Ising model on the square lattice, with J₁, J₃, J₅ and h

The infinite square lattice consists of the integer points (x, y), with metric R² = x² + y². Each site has a spin σ = ±1, and H = Σ J σᵢσⱼ − Σ h σᵢ, counting each pair once, with couplings labelled by symmetry class.

class | R² | example | pairs per site
1 | 1 | (0,0) to (1,0) | 2
3 | 4 | (0,0) to (2,0) | 2
5 | 8 | (0,0) to (2,2) | 2

Bound the ground-state energy per site, E₀, for (J₁, J₃, J₅, h) = (2, 2, 1, 16), (4, 1, 1, 1), (−3, 1, 1, 2), (3, 2, −3, 3), (2, −1, 2, 12), (4, 2, −1, 8), (6, 1, 1, 12), (3, 1, 1, 14) and (4, 1, 1, 14).

With spatial averages M = ⟨σ⟩ and C = ⟨σᵢσⱼ⟩, the energy per site is E = 2J₁C₁ + 2J₃C₃ + 2J₅C₅ − hM. An inequality that holds in every state of a small cluster can be averaged over all the cluster's symmetry images. That makes it a linear constraint on these moments in any configuration, periodic or not. Below, a, b, c, … are the values on a cluster's sites, in order, and brackets give the classes of their pairs. Each step adds a constraint that the last optimum violates, and minimizes E again. The steps were picked from a wider search, with the final certificate known.

For (2, 2, 1, 16), E = −16M + 4C₁ + 4C₃ + 2C₅. Term by term, E ≥ −26 at the moments (M, C₁, C₃, C₅) = (1, −1, −1, −1).
On the pair a (0,0), b (2,0) [in class 3], L₁ = ⟨(1−a)(1−b)⟩ = 1 − 2M + C₃ ≥ 0. It was −2 at the last optimum; now linear programming gives E ≥ −18 at (1, −1, 1, −1).
On (0,0), (1,0) [in class 1], L₂ = ⟨(1−a)(1−b)⟩ = 1 − 2M + C₁ ≥ 0. It was −2; now E ≥ −10 at (1, 1, 1, −1).
On (0,0), (2,2) [in class 5], L₃ = ⟨(1−a)(1−b)⟩ = 1 − 2M + C₅ ≥ 0. It was −2, but (0, −1, −1, −1) still reaches −10.
On the right triangle a (0,0), b (2,0), c (0,2) [ab, ac in class 3; bc in 5], ⟨(a+b+c)²⟩ = 3 + 4C₃ + 2C₅ ≥ 1, as the sum is odd, so L₄ = 1 + 2C₃ + C₅ ≥ 0. It was −2; now E ≥ −26/3 at (1/3, −1/3, −1/3, −1/3).
On the square a (0,0), b (2,0), c (0,2), d (2,2) [ab, ac, bd, cd in 3; ad, bc in 5], ⟨(a+b+c+d−1)²⟩ = 5 − 8M + 8C₃ + 4C₅ ≥ 1, so L₅ = 1 − 2M + 2C₃ + C₅ ≥ 0. It was −2/3; now E ≥ −8 at (1/2, 0, 0, 0).
The certificate is E + 8 = 2L₁ + 4L₂ + L₃ + L₅, in which no term is negative. From above, a search of periodic cells suggests σ = −1 only where 2x − y ≡ 0, 3 mod 8 (8-site cell). Per cell 8 of 16, 8 of 16 and 8 of 16 pairs are antiparallel, which matches the optimum, so E₀ = −8.
Relative to the ordering energy (a uniformly random configuration’s energy minus this one’s), 8, the gap went 225%, 125%, 25%, 25%, 8.3%, 0, and dropping one constraint reopens it to 25% (L₁), 75% (L₂), 25% (L₃) or 8.3% (L₅). For general couplings the multipliers are (h − 4J₁ − 4J₅)/2 on L₁, 2J₁ on L₂, (4J₅ + h − 4J₁ − 4J₃)/4 on L₃ and (4J₁ + 4J₃ + 4J₅ − h)/4 on L₅. Varying h alone, the proof holds for 12 ≤ h ≤ 20. Below 12 the structure is beaten by σ = −1 only where x − y ≡ 0 mod 3 (3-site cell), with moments (1/3, −1/3, −1/3, 1/3). Above 20 it is beaten by σ = +1 everywhere, with moments (1, 1, 1, 1).

For (4, 1, 1, 1), E = −M + 8C₁ + 2C₃ + 2C₅. With L₁ to L₅, E ≥ −10 at (0, −1, 0, −1).
On (0,0), (1,0), (2,0) [ab, bc in 1; ac in 3], (a+b+c)² ≥ 1 gives L₆ = 1 + 2C₁ + C₃ ≥ 0. It was −1; now E ≥ −8 at (0, −1, 1, −1).
On the sites of L₄, (b+c−a)² ≥ 1 gives L₇ = 1 − 2C₃ + C₅ ≥ 0. It was −2; now E ≥ −6 at (0, −1/2, 0, −1).
The certificate is E + 6 = (1/2)L₃ + 4L₆ + L₇ + (1/2)(1 + C₅). Take σ = −1 only where 2x + y ≡ 0, 1 mod 4 (4-site cell). Per cell 6 of 8, 4 of 8 and 8 of 8 pairs are antiparallel, which matches the optimum, so E₀ = −6.
Relative to the ordering energy, 6, the gap went 67%, 33%, 0, and dropping one constraint reopens it to 67% (L₆) or 33% (L₇). Dropping just L₃ costs nothing. As M = −(1/2)L₃ + (1/2)(1 + C₅), any configuration within ε of E₀ has −ε ≤ M ≤ ε.

For (−3, 1, 1, 2), E = −2M − 6C₁ + 2C₃ + 2C₅. With L₁ to L₇, E ≥ −8 at (0, 1, 0, −1).
On the sites of L₆, (a−b+c)² ≥ 1 gives L₈ = 1 − 2C₁ + C₃ ≥ 0. It was −1; now E ≥ −5 at (0, 1/2, 0, −1).
The certificate is E + 5 = L₃ + (1/2)L₇ + 3L₈ + (1/2)(1 + C₅). Take σ = −1 only where y ≡ 0, 1 mod 4 (4-site cell). Per cell 2 of 8, 4 of 8 and 8 of 8 pairs are antiparallel, which matches the optimum, so E₀ = −5.
Relative to the ordering energy, 5, the gap went 60%, 0, and dropping one constraint reopens it to 6.7% (L₃), 20% (L₇) or 60% (L₈). The simpler choice of σ = +1 everywhere has moments (1, 1, 1, 1), so the certificate's nonzero term is 1 + C₅ = 2, and it lies (1/2)·2 = 1 above the lower bound.

For (3, 2, −3, 3), E = −3M + 6C₁ + 4C₃ − 6C₅. With L₁ to L₈, E ≥ −31/3 at (1/3, −1/3, −1/3, 1).
On a (−1,0), b (0,0), c (1,0), d (2,0), e (0,2), add these lines, whose means follow the arrows:
  −(a + b + c + d) → −4M
  2cd + ab + bc → 4C₁
  ac + bd → 2C₃
  −2de → −2C₅
  ae − ce → 0, in a further class 4, with R² = 5
Over 2⁵ states the least sum is −4, so L₉ = 2 − 2M + 2C₁ + C₃ − C₅ ≥ 0. It was −2/3; now E ≥ −10 at (0, 0, −1, 1).
The certificate is E + 10 = L₁ + (5/2)L₆ + (1/2)L₉ + (11/2)(1 − C₅). Take σ = −1 only where x − y ≡ 0, 1 mod 4 (4-site cell). Per cell 4 of 8, 8 of 8 and 0 of 8 pairs are antiparallel, which matches the optimum, so E₀ = −10.
Relative to the ordering energy, 10, the gap went 3.3%, 0, and dropping one constraint reopens it to 30% (L₆) or 3.3% (L₉). Dropping just L₁ costs nothing. For general couplings the multipliers are 2J₃ − J₁ on L₁, (4J₃ − h)/2 on L₆, (2J₁ − 4J₃ + h)/2 on L₉ and (4J₃ − 2J₁ − 4J₅ − h)/2 on (1 − C₅). Varying h alone, the proof holds for 2 ≤ h ≤ 8. Above 8 the structure is beaten by σ = −1 only where x − y ≡ 0 mod 4 (4-site cell), with moments (1/2, 0, 0, 1).

For (2, −1, 2, 12), E = −12M + 4C₁ − 2C₃ + 4C₅. With L₁ to L₉, E ≥ −38/5 at (1/5, −3/5, 1/5, −3/5).
On (0,0), (1,1), (2,2) [ab, bc in a further class 2, with R² = 2; ac in 5], (a−b+c)² ≥ 1 gives 1 + C₅ − 2C₂ ≥ 0. On the square a (0,0), b (1,0), c (0,1), d (1,1) [ab, ac, bd, cd in 1; ad, bc in 2], ⟨(a+b+c+d−1)²⟩ = 5 − 8M + 8C₁ + 4C₂ ≥ 1, so 1 − 2M + 2C₁ + C₂ ≥ 0. Adding these two with weights 1 and 2 cancels C₂ and leaves L₁₀ = 3 − 4M + 4C₁ + C₅ ≥ 0. It was −4/5; now E ≥ −22/3 at (1/3, −1/3, 1/3, −1/3).
The certificate is E + 22/3 = (8/3)L₂ + (8/3)L₃ + L₇ + (1/3)L₁₀. Take σ = −1 only where 3x + 2y ≡ 0, 1 mod 6 (6-site cell). Per cell 8 of 12, 4 of 12 and 8 of 12 pairs are antiparallel, which matches the optimum, so E₀ = −22/3.
Relative to the ordering energy, 22/3, the gap went 3.6%, 0, and dropping one constraint reopens it to 36% (L₂), 18% (L₃), 18% (L₇) or 3.6% (L₁₀). The simpler choice of σ = −1 only where 2x + y ≡ 0, 1 mod 4 (4-site cell) has moments (0, −1/2, 0, −1), so the certificate's nonzero term is L₂ = 1/2, and it lies (8/3)·(1/2) = 4/3 above the lower bound.

For (4, 2, −1, 8), E = −8M + 8C₁ + 4C₃ − 2C₅. With L₁ to L₁₀, E ≥ −22/3 at (1/3, −1/3, −1/3, 1/3).
The certificate is E + 22/3 = (2/3)L₁ + (4/3)L₂ + (4/3)L₆ + 2L₉. Take σ = −1 only where x − y ≡ 0 mod 3 (3-site cell). Per cell 4 of 6, 4 of 6 and 2 of 6 pairs are antiparallel, which matches the optimum, so E₀ = −22/3.
Relative to the ordering energy, 22/3, dropping one constraint reopens the gap to 3.6% (L₂), 9.1% (L₆) or 18% (L₉). Dropping just L₁ costs nothing. For general couplings the multipliers are (8J₃ + 4J₅ + h − 4J₁)/6 on L₁, (2J₁ − 4J₃ + 4J₅ + h)/3 on L₂, (4J₁ + 4J₃ + 8J₅ − h)/6 on L₆ and −2J₅ on L₉. Varying h alone, the proof holds for 4 ≤ h ≤ 16. Below 4 the structure is beaten by σ = −1 only where x + y ≡ 0 mod 2 (2-site √2×√2 cell), with moments (0, −1, 1, 1). Above 16 it is beaten by σ = −1 only where x − y ≡ 0 mod 4 (4-site cell), with moments (1/2, 0, 0, 1).

For (6, 1, 1, 12), E = −12M + 12C₁ + 2C₃ + 2C₅. With L₁ to L₁₀, E ≥ −64/7 at (2/7, −3/7, −1/7, −1/7).
On the sites of L₉, add:
  −(a + e) − 2(b + c + d) → −8M
  2(bc + cd) + ab → 5C₁
  2bd + ac + be → 4C₃
  2de → 2C₅
  ce − ae → 0, in class 4
Over 2⁵ states the least sum is −5, so L₁₁ = 5 − 8M + 5C₁ + 4C₃ + 2C₅ ≥ 0. It was −2/7; now E ≥ −100/11 at (3/11, −5/11, −1/11, −1/11).
On a (0,0), b (1,0), c (2,0), d (0,1), e (1,1), f (2,1), g (0,2), k (1,2), l (2,2), add:
  −(a + b + c + d + f + g + k + l) − 2e → −10M
  ab + ad + bc + be + cf + de + dg + ef + ek + fl + gk + kl → 12C₁
  ac + ag + cl + gl → 4C₃
  al + cg → 2C₅
Over 2⁹ states the least sum is −8, so L₁₂ = 4 − 5M + 6C₁ + 2C₃ + C₅ ≥ 0. It was −4/11; now E ≥ −44/5 at (1/5, −3/5, 1/5, 1/5).
The certificate is E + 44/5 = (8/5)L₂ + (2/5)L₆ + (6/5)L₁₀ + (4/5)L₁₂. Take σ = −1 only where x − y ≡ 0, 2 mod 5 (5-site cell). Per cell 8 of 10, 4 of 10 and 4 of 10 pairs are antiparallel, which matches the optimum, so E₀ = −44/5.
Relative to the ordering energy, 44/5, the gap went 3.9%, 3.3%, 0, and dropping one constraint reopens it to 4.9% (L₂), 1.0% (L₆), 6.1% (L₁₀) or 3.3% (L₁₂). As M = 1/5 − (2/5)L₂ + (2/5)L₆ + (1/5)L₁₀ − (1/5)L₁₂, any configuration within ε of E₀ has 1/5 − (1/4)ε ≤ M ≤ 1/5 + ε.

For (3, 1, 1, 14), E = −14M + 6C₁ + 2C₃ + 2C₅. With L₁ to L₁₂, E ≥ −22/3 at (1/3, −1/3, 0, −1/3).
On a (0,0), b (2,0), c (0,1), d (2,1), e (0,2), f (2,2), add:
  −(c + d) − 2(a + b + e + f) → −10M
  ac + bd + ce + df → 4C₁
  ab + ae + bf + ef − cd → 3C₃
  af + be → 2C₅
Over 2⁶ states the least sum is −5, so L₁₃ = 5 − 10M + 4C₁ + 3C₃ + 2C₅ ≥ 0. It was −1/3; now E ≥ −64/9 at (1/3, −1/3, 1/9, −1/3).
On the sites of L₁₂, add:
  −2e − 5(b + d + f + k) − 8(a + c + g + l) → −54M
  3(ab + ad + bc + cf + dg + fl + gk + kl) + be + de + ef + ek → 28C₁
  3(ac + ag + cl + gl) − 2(bk + df) → 8C₃
  3(al + cg) → 6C₅
  bd + bf + dk + fk − (ae + ce + eg + el) → 0, in class 2
Over 2⁹ states the least sum is −28, so L₁₄ = 14 − 27M + 14C₁ + 4C₃ + 3C₅ ≥ 0. It was −2/9; now E ≥ −92/13 at (5/13, −3/13, 1/13, −3/13).
The certificate is E + 92/13 = 2L₂ + (8/13)L₃ + (6/13)L₁₃ + (2/13)L₁₄. Take σ = −1 only where 3x + 2y ≡ 0, 1, 5, 6 mod 13 (13-site √13×√13 cell). Per cell 16 of 26, 12 of 26 and 16 of 26 pairs are antiparallel, which matches the optimum, so E₀ = −92/13.
Relative to the ordering energy, 92/13, the gap went 3.6%, 0.48%, 0, and dropping one constraint reopens it to 5.0% (L₂), 3.6% (L₃), 0.93% (L₁₃) or 0.48% (L₁₄). The simpler choice of σ = −1 only where 2x − y ≡ 0, 3 mod 8 (8-site cell) has moments (1/2, 0, 0, 0), so the certificate's nonzero term is L₁₄ = 1/2, and it lies (2/13)·(1/2) = 1/13 above the lower bound.

For (4, 1, 1, 14), E = −14M + 8C₁ + 2C₃ + 2C₅. With L₁ to L₁₄, E ≥ −100/13 at (4/13, −9/26, 1/13, −5/13).
On a cluster of 9 sites, optimized weights (not listed), checked on all 2⁹ states, give L₁₅ = 29 − 52M + 32C₁ + 8C₃ + 7C₅ ≥ 0. It was −2/13; now E ≥ −23/3 at (1/3, −1/3, 1/6, −1/3).
The certificate is E + 23/3 = (1/6)L₂ + (7/24)L₃ + (1/12)L₁₄ + (5/24)L₁₅. Take σ = −1 only where 3x + 2y ≡ 0, 1, 5, 6 mod 12 (12-site cell). Per cell 16 of 24, 10 of 24 and 16 of 24 pairs are antiparallel, which matches the optimum, so E₀ = −23/3.
Relative to the ordering energy, 23/3, the gap went 0.33%, 0, and dropping one constraint reopens it to 0.46% (L₃), 0.14% (L₁₄) or 0.33% (L₁₅). Dropping just L₂ costs nothing. For general couplings the multipliers are (4J₁ − 35J₃ − 8J₅ + 2h)/6 on L₂, (40J₅ + 2h − 8J₁ − 29J₃)/24 on L₃, (13J₃ + 2h − 8J₁ − 8J₅)/12 on L₁₄ and (8J₁ − 7J₃ + 8J₅ − 2h)/24 on L₁₅. Varying h alone, the proof holds for 27/2 ≤ h ≤ 33/2. Above 33/2 the structure is beaten by σ = −1 only where 3x + 2y ≡ 0, 1, 5, 6 mod 13 (13-site √13×√13 cell), with moments (5/13, −3/13, 1/13, −3/13).

The searches whose results were kept took 2 s.